The first gap of the optical superlattice 3 cos 2x + 4 cos 4x − 2 cos 6x

An atom on the infinite line has H = −d²/dx² + V with V = 3 cos 2x + 4 cos 4x − 2 cos 6x, of period π, in recoil units. Bound the gap between bands 1 and 2.

Bounds are rounded outwards (lower ones down, upper ones up). Percentages, and bounds on the gap for this V, come from the printed numbers.

V is even, so by Floquet theory gap n lies between the levels aₙ and bₙ that grow out of cos nx and sin nx. Here they are a₁ and b₁, of antiperiod π. Subdividing the period proves V ≥ v = −5.84, against −9 from the amplitudes alone.

a₁ is the lowest level among cos x, cos 3x, cos 5x, …, where
V cos x = 1.5 cos x + 3.5 cos 3x + cos 5x − cos 7x
V cos 3x = 3.5 cos x − cos 3x + 1.5 cos 5x + 2 cos 7x − cos 9x
V cos 5x = cos x + 1.5 cos 3x + 1.5 cos 7x + 2 cos 9x − cos 11x
Twice the mean of f(H − E)g, for f and g up to cos 5x, is the matrix

  [2.5 − E, 3.5, 1]
  [3.5, 8 − E, 1.5]
  [1, 1.5, 25 − E]

At E = 0.8 its pivots in Gaussian elimination (exact in sign) are 1.70, −0.00588 and 76.7. As one is negative, min–max gives a₁ < 0.8. On the omitted waves H − E ≥ q² + v − E, where q ≥ 7 is the wave number. So the Schur complement is at least the matrix minus Σ uuᵀ/(q² + v − E), with u each wave's column of couplings. For the lower bound take E = 0.71:

omitted | u | denominator
cos 7x | (−1, 2, 1.5) | 49 − 5.84 − 0.71 = 42.45
cos 9x | (0, −1, 2) | 81 − 5.84 − 0.71 = 74.45
cos 11x | (0, 0, −1) | 121 − 5.84 − 0.71 = 114.45

The entries that change are
(1, 1): 1.79 − 1/42.45 ≈ 1.76644
(1, 2): 3.5 + 2/42.45 ≈ 3.54711
(1, 3): 1 + 1.5/42.45 ≈ 1.03534
(2, 2): 7.29 − 4/42.45 − 1/74.45 ≈ 7.18234
(2, 3): 1.5 − 3/42.45 + 2/74.45 ≈ 1.45619
(3, 3): 24.29 − 2.25/42.45 − 4/74.45 − 1/114.45 ≈ 24.17453

The pivots become 1.77, 0.0595 and 17.1. As none is negative, a₁ ≥ 0.71.

b₁ is the lowest level among sin x, sin 3x, sin 5x, …, where
V sin x = −1.5 sin x − 0.5 sin 3x + 3 sin 5x − sin 7x
V sin 3x = −0.5 sin x + sin 3x + 1.5 sin 5x + 2 sin 7x − sin 9x
V sin 5x = 3 sin x + 1.5 sin 3x + 1.5 sin 7x + 2 sin 9x − sin 11x
Up to sin 5x the matrix is

  [−0.5 − E, −0.5, 3]
  [−0.5, 10 − E, 1.5]
  [3, 1.5, 25 − E]

At E = −0.88 its pivots are 0.380, 10.2 and −0.707. As one is negative, b₁ < −0.88. For the lower bound take E = −0.92:

omitted | u | denominator
sin 7x | (−1, 2, 1.5) | 49 − 5.84 + 0.92 = 44.08
sin 9x | (0, −1, 2) | 81 − 5.84 + 0.92 = 76.08
sin 11x | (0, 0, −1) | 121 − 5.84 + 0.92 = 116.08

The entries that change are
(1, 1): 0.42 − 1/44.08 ≈ 0.3973
(1, 2): −0.5 + 2/44.08 ≈ −0.4546
(1, 3): 3 + 1.5/44.08 ≈ 3.0340
(2, 2): 10.92 − 4/44.08 − 1/76.08 ≈ 10.8161
(2, 3): 1.5 − 3/44.08 + 2/76.08 ≈ 1.4582
(3, 3): 25.92 − 2.25/44.08 − 4/76.08 − 1/116.08 ≈ 25.8078

The pivots become 0.397, 10.3 and 0.278. As none is negative, b₁ ≥ −0.92.

So 1.59 ≤ a₁ − b₁ ≤ 1.72. With other numbers of waves in each sector:

waves | b₁ | a₁ | uncertainty/gap | time
1 | [−1.03, −0.49] | [−0.8, 2.6] | 240% | 4 ms
2 | [−1.02, −0.52] | [0.718, 0.799] | 35% | 3 ms
3 | [−0.916, −0.889] | [0.718, 0.797] | 6.5% | 3 ms
4 | [−0.9129, −0.9117] | [0.7268, 0.7300] | 0.27% | 7 ms
5 | [−0.91284, −0.91259] | [0.727079, 0.727147] | 0.019% | 2 ms
6 | [−0.9128210, −0.9128191] | [0.727081, 0.727097] | 0.0011% | 2 ms
7 | [−0.91282093, −0.91282075] | [0.72708154, 0.72708168] | 2.0×10⁻⁵% | 2 ms

The gap therefore lies in [1.63990229, 1.63990261].

A band's Wannier function is centred on x = 0 if its two edges have the same parity, and on π/2 otherwise (Kohn, Zak). Certified with up to 24 waves, and rounded outwards:

band | bottom | top | centre
1 | a₀ ≥ −1.19 | b₁ ≤ −0.91 | π/2
2 | a₁ ≥ 0.72 | b₂ ≤ 1.46 | π/2
3 | a₂ ≥ 6.41 | a₃ ≤ 9.45 | 0

Changing one amplitude:

amplitude of cos 6x | a₁ − b₁
2 | [1.50, 1.51]
0 | [1.58, 1.59]
−1 | [1.61, 1.62]
−2 | [1.63, 1.64]
−4 | [1.65, 1.66]
−6 | [1.62, 1.63]